A donor in a flat parabolic dot and a perpendicular magnetic field

The confinement has ω_x = 0.5 and ω_y = 4, and B = 1 lies along z. In effective atomic units and without spin, H = ½(p + A)² + 0.125x² + 8y² − 1/r, with A = (−(8/9)y, (1/9)x). Enclose E, the lowest level with odd parity under (x, y) → (−x, −y), in the 2D continuum.

Bounds, including intermediate ones, are rounded outwards (lower ones down, upper ones up). Gaps and percentages come from the printed numbers.

Expanded, H = H₀ − 1/r with H₀ = ½p² + (85/648)x² + (680/81)y² + (1/9)x p_y − (8/9)y p_x. Its normal modes have Ω⁴ − 17.25Ω² + 4 = 0, or Ω = 0.4849 and 4.125, with one quantum of 0.4849 for the odd parity. So its spectrum in the sector starts at E₀ ≈ 2.790.

By the diamagnetic inequality, 0.4(p + A)² − 1/r ≥ −2/0.8. The rest of H is at least 1.2333, so E ≥ −1.2667. Giving 0.175p² to the attraction puts its level n = 3/2 at −(2/9)/0.35. Then H₀ − 0.175p² has Ω⁴ − (14621/1296)Ω² + 1.6013 = 0, or Ω = 0.37917 and 3.3373, with one quantum of 0.37917 for the odd parity, so it's at least 2.2374. Together, E ≥ 1.6024. From above, the trial function r e^(−λr) with n, m = 3/2, −1 has ⟨H⟩ = 0.5λ² − (2/3)λ − 0.5 + (27625/1296)/λ², and λ = 2.7 gives E ≤ 4.2690.

To prove E ≥ ε, show that H − ε has no negative eigenvalue. For a share t of the kinetic energy, write H − ε = [t(p² + λ²)/2 − 1/r] + W. The bracket is diagonal in the Sturmians, which are Coulomb functions with the common exponent λ and ⟨1/r⟩ = 1. Its entries are tλn − 1, with n = radial nodes + |m| + ½, so only the first few are negative. If W ≥ 0, then W ≥ WP(PWP)⁻¹PW for any projector P (Aronszajn), and with P on a few Sturmians that leaves a finite matrix.

Now P takes all Sturmians with n ≤ N. The upper bound is Rayleigh–Ritz's in the same shells, with its own λ, and both are checked in interval arithmetic.
N | functions | λ | t | lower | upper | gap/binding | seconds, given λ
3/2 | 2 | 2.9 | 0.185 | 1.73 | 3.2 | 1.7 | 0.03
5/2 | 4 | 2.3 | 0.236 | 1.79 | 2.82 | 1.2 | 0.03
7/2 | 8 | 3 | 0.16 | 1.828 | 2.19 | 0.41 | 0.02
11/2 | 18 | 4 | 0.096 | 1.881 | 1.995 | 0.13 | 0.01
15/2 | 32 | 4 | 0.0942 | 1.8980 | 1.928 | 0.034 | 0.03
21/2 | 60 | 4 | 0.0935 | 1.9054 | 1.9115 | 0.0069 | 0.04
29/2 | 112 | 5 | 0.06332 | 1.90663 | 1.90707 | 5.0e-4 | 0.1
41/2 | 220 | 6 | 0.04542 | 1.906753 | 1.9067681 | 1.7e-5 | 0.4
57/2 | 420 | 8 | 0.02641 | 1.90676360 | 1.90676407 | 5.3e-7 | 1
With E₀ ≈ 2.789744756, the binding energy obeys 0.88298068 ≤ E₀ − E ≤ 0.88298116, and relative gaps use its lower end. The earlier lower bounds fall short of the best upper one by 359% (diamagnetic inequality) and 34% (shared kinetic energy).

Keeping only the lowest angular momenta, at N = 41/2 and the same λ, with t searched afresh:
max abs(m) | its weight in ψ at N = 57/2 (uncertified) | lower | upper
1 | 0.8181 | 1.70 | 2.73
3 | 0.1473 | 1.848 | 2.13
5 | 0.0279 | 1.887 | 1.970
7 | 0.0054 | 1.9009 | 1.925
9 | 0.0011 | 1.9050 | 1.9115

The best Ritz function's moments (uncertified), with the first trial's in brackets, are ⟨1/r⟩ ≈ 1.03 (1.80), ⟨x²⟩ ≈ 1.71 (0.343), ⟨y²⟩ ≈ 0.122 (0.343) and ⟨L_z⟩ ≈ −0.217 (−1.00).

Other levels, bounded the same way:
sector | level | lower | upper | level − E ≥ | ≤
even m | 1 | −1.11303 | −1.11302 | −3.01980 | −3.01978

The sector's lowest level of H + gy² is concave in g, and its slope is the mean ⟨y²⟩. So the chords between lower bounds at ±g and E ≤ 1.90676407 enclose that mean.
g | lower at g | lower at −g | mean ≥ | ≤
0.04 | 1.91163303 | 1.90188186 | 0.12172 | 0.12206
0.004 | 1.90725109 | 1.90627590 | 0.12175 | 0.12205
0.0004 | 1.90681235 | 1.90671484 | 0.1207 | 0.1231